Ground-state conditions on ⟨X⟩ for the mixed-field Ising antiferromagnet on the stacked square-kagome lattice, J = (1, 1, 1, 1), g = 5, h = 2

Spins 1/2 with Pauli matrices X, Y, Z sit on the infinite stacked square-kagome lattice (identical layers directly above each other). Its 3D cell has six sites (A1, A2, B1 to B4), and B2(0,1,0) is B2 shifted by (0,1,0) cells. Each cell's 18 bonds form four symmetry classes:
class 1, J₁ = 1: A1–B1, A1–B2(0,1,0), A1–B3, A1–B4(0,1,0), A2–B1(−1,0,0), A2–B2(−1,0,0), A2–B3, A2–B4 (in a layer, making sheets)
class 2, J₂ = 1: B1–B2, B1–B3, B2–B4, B3–B4 (in a layer, making squares)
class 3, J₃ = 1: A1–A1(0,0,1), A2–A2(0,0,1) (between layers, making chains)
class 4, J₄ = 1: B1–B1(0,0,1), B2–B2(0,0,1), B3–B3(0,0,1), B4–B4(0,0,1) (between layers, making chains)
H = Σ J ZᵢZⱼ − h Σ Xᵢ − g Σ Zᵢ counts each bond once, with g = 5 and h = 2. Bound x(B), the mean of ⟨X⟩ over the B sites, from both sides, for every periodic state that has the least energy per site, e.

Bounds and ranges are rounded outwards (lower ends down, upper ends up). Widths and percentages come from the printed numbers.

Let z₁, z₂, z₃, z₄ be the means of ⟨ZZ⟩ over each class, x(A), x(B) those of ⟨X⟩ over each letter's sites and m(A), m(B) those of ⟨Z⟩ over each letter's sites. Then e = (4/3)z₁ + (2/3)z₂ + (1/3)z₃ + (2/3)z₄ − (2/3)x(A) − (4/3)x(B) − (5/3)m(A) − (10/3)m(B). A ground state is stationary, ⟨[H, O]⟩ = 0 for any local O. It is also stable, ⟨P†[H, P]⟩ ≥ 0, as no local operator P can lower its energy (Bratteli–Kishimoto–Robinson). Both conditions are linear in the state, so they survive averaging over symmetries.

Call B1 site 0 and its neighbours A1, A2(1,0,0), B2, B3, B1(0,0,1), B1(0,0,−1) sites 1 to 6. Then
  [H, Z₀]/2i = 2Y₀
  [H, Y₀]/2i = 5X₀ − 2Z₀ − X₀Z₁ − X₀Z₂ − X₀Z₃ − X₀Z₄ − X₀Z₅ − X₀Z₆
For P = aZ₀ + ibY₀, stability reads a²(2x(B)) + 2ab(2) + b²(5m(B) + 2x(B) − 2z₁ − 2z₂ − 2z₄) ≥ 0 for all real a and b. In particular a = ±b gives 4x(B) + 5m(B) − 2z₁ − 2z₂ − 2z₄ + 4 ≥ 0 and 4x(B) + 5m(B) − 2z₁ − 2z₂ − 2z₄ − 4 ≥ 0.
Stationarity of Y₀Z₁, with equivalent strings merged, is
  −x(B) + 5⟨X₀Z₁⟩ + 2⟨Y₀Y₁⟩ − 2z₁ − ⟨X₀Z₁Z₂⟩ − ⟨X₀Z₁Z₃⟩ − ⟨X₀Z₁Z₄⟩ − 2⟨X₀Z₁Z₅⟩ = 0.

Any state bounds e from above. These repeat a unit along the given cell vectors, perhaps with commuting or disjoint gates on top, so that interval arithmetic can evaluate them on the infinite lattice.
optimized unit | repeated by | e ≤
twelve unentangled spins | (1,0,0) (0,1,0) (0,0,2) | −3.5233
six spins with 18 commuting gates exp(−iθSᶻSᶻ), one a bond, in local axes | (1,0,0) (0,1,0) (0,0,1) | −3.5935
one 12-site cluster | (1,0,0) (0,1,0) (0,0,2) | −3.5938
one 12-site cluster joined by three 4-site gates | (1,0,0) (0,1,0) (0,0,2) | −3.6329

The matrix ⟨P†Q⟩ over any list of operators is positive semidefinite in every state. A ground state averaged over symmetries keeps its energy, so entries can be equated under translations and 16 point operations, and many vanish or coincide by spin symmetries and time reversal. Optimizing over the remaining entries, or moments, is a semidefinite program, whose dual certificate is verified in interval arithmetic. Lists are centred on A1 and B1, with 1 included, and reach is the sum of an operator's sites' distances from the centre, in bonds. This positivity uses X, Y, Z to reach 1 (21+21); H's own bond strings to reach 2 (8+8); other Pauli strings on bonds to reach 2 (64+64). Stability uses X, Y, Z to reach 1 (21+21); bond strings to reach 1 (54+54). The equations come from those short products O of two listed operators whose commutator needs no new moment. Each row minimizes and maximizes x(B), and also e where no trial energy is assumed.
row | constraints | moments | equations | x(B) | width, of the possible 2 | e | seconds for x(B)
1 | positivity, and e at most the unentangled state's | 485 | 0 | 0.489 to 0.927 | 22% | ≥ −3.6939 | 0.9
2 | positivity, and e at most the best trial state's | 485 | 0 | 0.613 to 0.872 | 13% | ≥ −3.6939 | 1
3 | positivity and stationarity, with no trial state | 485 | 20 | −0.530 to 0.809 | 67% | −3.6936 to 8.1813 | 0.8
4 | row 3, and stability for P on one site | 485 | 20 | 0.636 to 0.807 | 8.6% | −3.6936 to −3.5103 | 0.9
5 | row 3, and stability for sums of one-site operators | 575 | 42 | 0.677 to 0.803 | 6.3% | −3.6880 to −3.5781 | 1
6 | row 5, with bond strings in those sums | 1186 | 142 | 0.721 to 0.799 | 3.9% | −3.6765 to −3.6166 | 6
7 | row 6 without stationarity | 1186 | 0 | 0.709 to 0.802 | 4.7% | −3.6807 to −3.6103 | 5
8 | row 6, and e at most the best trial state's | 1186 | 142 | 0.722 to 0.799 | 3.9% | ≥ −3.6765 | 6
9 | row 8 with longer lists | 3598 | 182 | 0.735 to 0.794 | 3.0% | ≥ −3.6586 | 79

Row 9 takes X, Y, Z to reach 3 (183+180); H's own bond strings to reach 3 (34+34) for positivity. The trial energy alone (row 2) leaves a window of 0.259, stability and stationarity alone (row 6) leave 0.078, and together (row 8) they leave 0.077. With no wavefunction at all, the conditions prove e ≤ −3.6166, which beats the unentangled state but not the best one.

The rows' certificates aren't printed. Row 9 gives the best lower bound on e, and a trial state the best upper one. So −3.6586 ≤ e ≤ −3.6329, which is 0.1096 to 0.1353 below the unentangled state's −3.5233.
The result is 0.735 ≤ x(B) ≤ 0.794, from row 9. The unentangled state has 0.774, and the best trial state has 0.790. Row 8 also bounds other symmetry-averaged means:
mean | proved range
z₁ | 0.056 to 0.237
z₂ | 0.005 to 0.275
z₃ | −0.079 to 0.320
ZZ on A1–B1(0,0,1) (2 steps apart) | 0.227 to 0.373
ZZ on A1–A1(0,0,2) (2 steps apart) | 0.100 to 0.496

At other fields, row 6 needs no trial state to give:
h | x(B) | e | width of e's range, relative to its lower end
0.5 | 0.216 to 0.693 | −2.7479 to −2.4770 | 9.9%
1 | 0.434 to 0.736 | −2.9832 to −2.8359 | 4.9%
1.5 | 0.614 to 0.770 | −3.3086 to −3.2184 | 2.7%
2.5 | 0.782 to 0.823 | −4.0681 to −4.0263 | 1.0%
3 | 0.818 to 0.842 | −4.4755 to −4.4453 | 0.67%
4 | 0.862 to 0.873 | −5.3235 to −5.3060 | 0.33%